Stability against breakup of charges (−1, −1, −1, +4) of masses (5, 5, 5, 1)

Four point charges move in continuous three-dimensional space, with H = Σ pᵢ²/2mᵢ + Σᵢ<ⱼ qᵢqⱼ/rᵢⱼ and ħ = 1. Particles 1 to 4 have charges −1, −1, −1, +4 and masses 5, 5, 5, 1. E is the bottom of the spectrum, at zero total momentum. No exclusion principle is imposed, as if identical particles were bosons or all had different internal states. Labels such as 14 name groups of particles. Is there a bound state, and by how much?

All bounds are rounded outwards (lower ones down, upper ones up). Percentages come from the printed numbers and, except the first trial function's, are rounded down.

By the HVZ theorem the continuum starts at the lowest breakup into two fragments. A trial energy proves binding only against lower bounds on those. A fragment with no attraction counts as 0, and a pair with attraction −g/r and ν = 1/mᵢ + 1/mⱼ has −g²/(2ν). Triples are bounded below by a verified local energy (Barta) or by their pairs. Upper bounds come from Gaussians or from their own breakups. Rounded outwards:
14, 24, 34: g = 4, ν = 1.2, energy [−6.6667, −6.6666]
124, 134, 234: [−13.1737, −13.1542], at least 97% below its pair 14

The breakups, up to symmetry, are:
fragments | their charges | energy
124 + 3 | +2, −1 | [−13.1737, −13.1542]
12 + 34 | −2, +3 | [−6.6667, −6.6666]
123 + 4 | −3, +4 | 0
The lowest is 124 + 3. If the lowest breakup has oppositely charged fragments, their 1/r tail binds them. Here every breakup is of that type. So the system is bound whatever a trial function gives.

A first trial function is exp(−Σ aᵢⱼrᵢⱼ²), with a₁₄ = a₂₄ = a₃₄ = 2.1 and the rest zero. Its kinetic energy is (3/2)Σaν ≈ (3/2)(3 × 2.1 × 1.2) ≈ 11.34. Each ⟨1/r⟩ is √(8/(πΩ)), where Ω is the pair's resistance in a network of conductances aᵢⱼ: Ω₁₂ = Ω₁₃ = Ω₂₃ = 0.9524, Ω₁₄ = Ω₂₄ = Ω₃₄ = 0.4762. The potential energy is 3 × 1.635 − 12 × 2.312 ≈ −22.84. The total, about −11.50, is 13% short of −13.1737.

Sums of such Gaussians, symmetrized and with every aᵢⱼ locally optimized as a random search adds terms, under a growing cap on their widths, give in ball arithmetic the upper bounds U. Margins are relative, and rounded down.
Gaussians | U | margin below −13.1737 | below −13.1542 (no proof) | seconds
1 | −16.24 | 23.2% | 23.4% | 0.02
3 | −17.64 | 33.9% | 34.1% | 0.05
8 | −17.77 | 34.8% | 35.0% | 0.2
20 | −17.7901 | 35.0% | 35.2% | 0.8
60 | −17.7918 | 35.0% | 35.2% | 2.7
200 | −17.7918 | 35.0% | 35.2% | 14

U first passes −13.1737 with one Gaussian. The system is bound, by at least 4.61. A separate splitting of H into triples gives E ≥ −18.491, so the binding energy is at most 5.34.

In the last trial state (⟨1/r⟩ is rounded so as to raise the energy, and ⟨r⟩ is uncertified):
pairs | qᵢqⱼ | ⟨1/r⟩ | ⟨r⟩ | ⟨r⟩ of the pair alone
12, 13, 23 | +1 | 2.8071 | 0.460 | –
14, 24, 34 | −4 | 3.6670 | 0.396 | 0.450